Deep tunnelling of CD₃ in chloro(methyl)silane

The CD₃ group of chloro(methyl)silane (SMILES C[SiH2]Cl) turns about its C–Si bond. In cm⁻¹, on 2π-periodic functions,

H = −2.95 d²/dφ² + V, V = 609(1 − cos 3φ)/2 + 4(1 − cos 6φ)/2.

V was fitted to MP2/def2-TZVPP energies along a relaxed scan, and F = 2.95 comes from the reduced moment of inertia; the rounded numbers define H.

The ground state, of energy E₀, has period 2π/3. The lowest level whose state gains a phase exp(2πi/3) over that angle lies higher by δ. Bound δ without subtracting two energies. All claims are about this model, not about experiment.

Bounds on E₀, δ and the integrals M and R are rounded outwards (lower ones down, upper ones up), but the tabulated q± and ψ± to the nearest. Ratios, percentages and bounds on δ come from the printed numbers.

Put θ = 3φ, let ψ be the ground state, and write M = ∫ψ² dθ and R = ∫ψ⁻² dθ over one period. Write the other state as fψ, with f(θ + 2π) = exp(2πi/3)f(θ). Then δ = min 26.55∫ψ²|f′|²/∫ψ²|f|². Over any period f changes by √3|f|, so by Cauchy–Schwarz 3|f|² ≤ R∫ψ²|f′|², and δ ≥ 79.65/(MR). Since 4·4 < 609, V rises all the way from θ = 0 to π, and ψ falls. Now try f = 1 + (exp(2πi/3) − 1)t, with t(θ) = R⁻¹∫₀^θ ψ⁻². It has |f|² = 1 − 3t(1 − t), and ψ²t ≤ θ/R up to π, so ∫ψ²|f|² ≥ M − 3π²/R and δ ≤ 79.65/(MR − 3π²).

A rough E₀ is enough. With c = cos θ, exp(2.3c) has local energy 168.0505 − 243.435c + 136.4495c² ≥ 59.4, which is Barta's lower bound. The state cos^8(θ/2) has ⟨c⟩ = 8/9 and energy 26.55·8²/60 + 609/18 + 4·17/(9·10) ≈ 28.32 + 33.83 + 0.76. So 59.4 ≤ E₀ ≤ 63.

Start at the barrier top with ψ = 1, ψ′ = 0, and follow ψ″ = qψ, q = (V − E₀)/26.55, into the well. By Sturm's comparison a larger q makes ψ larger. On 4 steps of 45°, use q₊ = (max V − 59.4)/26.55 or q₋ = (min V − 63)/26.55, with values of ψ± at each step's end:

θ | V | q₋ | q₊ | ψ₋ | ψ₊
180° to 135° | 609.0 to 521.8 | 17.28 | 20.70 | 13.1 | 17.8
135° to 90° | 521.8 to 308.5 | 9.247 | 17.42 | 169 | 494
90° to 45° | 308.5 to 91.2 | 1.062 | 9.382 | 676 | 6460
45° to 0° | 91.2 to 0.0 | −2.373 | 1.197 | held | 26600

The first entries are cosh(4.157π/4) and cosh(4.550π/4). ψ₋ is held constant from the step on which it would turn down, since the true ψ keeps rising. Integrating exactly, M ≤ 2∫ψ₊² ≤ 4.46×10⁸ and R ≤ 2∫ψ₋⁻² ≤ 0.482, which already proves δ ≥ 3.70×10⁻⁷ cm⁻¹. The table refines the steps, and its starred rows use 62.58 ≤ E₀ ≤ 62.582, from 11 plane waves and a Schur complement.

steps | M | R | δ | upper/lower | time
4 | [1010000, 4.46×10⁸] | [0.439, 0.482] | [3.70×10⁻⁷, 0.000180] | 490 | 1 ms
20 | [1.70×10⁷, 6.16×10⁷] | [0.4403, 0.4443] | [2.91×10⁻⁶, 1.07×10⁻⁵] | 3.7 | 2 ms
100 | [2.74×10⁷, 3.92×10⁷] | [0.4408, 0.4428] | [4.58×10⁻⁶, 6.60×10⁻⁶] | 1.44 | 7 ms
500 | [3.01×10⁷, 3.58×10⁷] | [0.4410, 0.4426] | [5.02×10⁻⁶, 6.01×10⁻⁶] | 1.20 | 40 ms
2500 | [3.07×10⁷, 3.51×10⁷] | [0.4410, 0.4426] | [5.12×10⁻⁶, 5.89×10⁻⁶] | 1.15 | 200 ms
2500* | [3.116×10⁷, 3.146×10⁷] | [0.442339, 0.442358] | [5.723×10⁻⁶, 5.779×10⁻⁶] | 1.0098 | 200 ms
20000* | [3.1293×10⁷, 3.1332×10⁷] | [0.4423470, 0.4423501] | [5.7468×10⁻⁶, 5.7541×10⁻⁶] | 1.0013 | 1.3 s

At 2500 steps the rough E₀ accounts for 93% of ln(upper/lower). In the end E₀ is known to 0.002 cm⁻¹ and δ to 7.3×10⁻⁹, or 0.13% of itself; subtraction would need both levels to 11 digits (uncertified, it gives 5.7505×10⁻⁶). Half a tunnelling period of the CD₃ group in chloro(methyl)silane is about 2.9×10⁻⁶ s. Mathieu's deep-well formula 159.3·√(2/π)·s^(3/4)·exp(−4√s), with s = 609/26.55 ≈ 22.9379 and the term 4(1 − cos 6φ)/2 ignored, gives 6.38×10⁻⁶, or 1.11 times the lower bound.

Gaps and ratios use the printed bounds unless stated. Intermediate decimals and uncertified values are each rounded from full precision. The final bounds are the row with 20000 steps, and the worked staircase is the first row.